Does a sum of classical squares stay positive?

(a) On the line, with [x, p] = i, let H be the Weyl-ordered operator with the symbol h = (p² − x²/2)² + 4p². Prove or refute the claim H ≥ 0, and enclose E₀, the infimum of ⟨H⟩.
(b) As in (a), with h = (−x²/2 + p² − 1)² + 4p².
(c) As in (a), with h = (−x²/2 + p² − 3)² + 4p².

Bounds are rounded outwards (lower ones down, upper ones up). Gaps and percentages come from the rounded numbers as printed.

(a) Expanded, h = x⁴/4 − x²p² + p⁴ + 4p². Weyl ordering turns x²p² into px²p − 1/2. So H = p⁴ − px²p + 4p² + (1/4)x⁴ + 1/2.

H is real, so take ψ real. Products are reduced by parts: ∫fψψ′ = −½∫f′ψ², ∫fψ′ψ″ = −½∫f′ψ′² and ∫fψψ″ = ∫(½f″ψ² − fψ′²).

The squares
  ‖ψ″ + (1/2)x²ψ − (12/25)ψ‖² = ⟨p⁴ − px²p + (24/25)p² + (1/4)x⁴ − (12/25)x² + 769/625⟩
  (76/25)‖ψ′ + (15/38)xψ‖² = ⟨(76/25)p² + (9/19)x² − 6/5⟩
  (3/475)‖xψ‖² = ⟨(3/475)x²⟩
add up to ⟨H − 587/1250⟩, so E₀ ≥ 587/1250 > 0.46.

The state e^(−x²/4) has ⟨p⁴⟩ = 3/16, ⟨px²p⟩ = 3/4, ⟨p²⟩ = 1/4 and ⟨x⁴⟩ = 3, so E₀ ≤ 3/16 − 3/4 + 1 + 3/4 + 1/2 = 27/16 < 1.69.

So 0.46 ≤ E₀ ≤ 1.69, a gap of 88% of |E₀|. Numerically (uncertified) E₀ ≈ 1.401. On the same scale the lower bound misses it by 67%, and the upper by 21%. The claim holds here. It can fail: the symbol x²p² gives px²p − 1/2, whose infimum is −1/4.

(b) Expanded, h = x⁴/4 − x²p² + p⁴ + x² + 2p² + 1. So H = p⁴ − px²p + 2p² + (1/4)x⁴ + x² + 3/2.

The squares
  ‖ψ″ + (1/2)x²ψ‖² = ⟨p⁴ − px²p + (1/4)x⁴ + 1⟩
  2‖ψ′ + (7/10)xψ‖² = ⟨2p² + (49/50)x² − 7/5⟩
  (1/50)‖xψ‖² = ⟨(1/50)x²⟩
add up to ⟨H − 19/10⟩, so E₀ ≥ 19/10 = 1.9.

The state e^(−x²/3) has ⟨p⁴⟩ = 1/3, ⟨px²p⟩ = 3/4, ⟨p²⟩ = 1/3, ⟨x⁴⟩ = 27/16 and ⟨x²⟩ = 3/4, so E₀ ≤ 1/3 − 3/4 + 2/3 + 27/64 + 3/4 + 3/2 = 187/64 < 2.93.

So 1.90 ≤ E₀ ≤ 2.93, a gap of 38% of |E₀|. Numerically (uncertified) E₀ ≈ 2.682. On the same scale the lower bound misses it by 29%, and the upper by 9.2%. The claim holds here.

(c) Expanded, h = x⁴/4 − x²p² + p⁴ + 3x² − 2p² + 9. So H = p⁴ − px²p − 2p² + (1/4)x⁴ + 3x² + 19/2.

The squares
  ‖ψ″ + (1/2)x²ψ + (29/25)ψ‖² = ⟨p⁴ − px²p − (58/25)p² + (1/4)x⁴ + (29/25)x² + 1466/625⟩
  (8/25)‖ψ′ + (19/8)xψ‖² = ⟨(8/25)p² + (361/200)x² − 19/25⟩
  (7/200)‖xψ‖² = ⟨(7/200)x²⟩
add up to ⟨H − 9893/1250⟩, so E₀ ≥ 9893/1250 > 7.91.

The state e^(−x²/2) has ⟨p⁴⟩ = 3/4, ⟨px²p⟩ = 3/4, ⟨p²⟩ = 1/2, ⟨x⁴⟩ = 3/4 and ⟨x²⟩ = 1/2, so E₀ ≤ 3/4 − 3/4 − 1 + 3/16 + 3/2 + 19/2 = 163/16 < 10.19.

The state (1 − x²/4)e^(−3x²/8) has ⟨p⁴⟩ = 91/64, ⟨px²p⟩ = 35/36, ⟨p²⟩ = 55/72, ⟨x⁴⟩ = 44/81 and ⟨x²⟩ = 10/27, so E₀ ≤ 91/64 − 35/36 − 55/36 + 11/81 + 10/9 + 19/2 = 50123/5184 < 9.67.

So 7.91 ≤ E₀ ≤ 9.67, a gap of 19% of |E₀|. Numerically (uncertified) E₀ ≈ 9.471. On the same scale the lower bound misses it by 16%, and the upper bounds 10.19 and 9.67 by 7.6% and 2.1%. The claim holds here.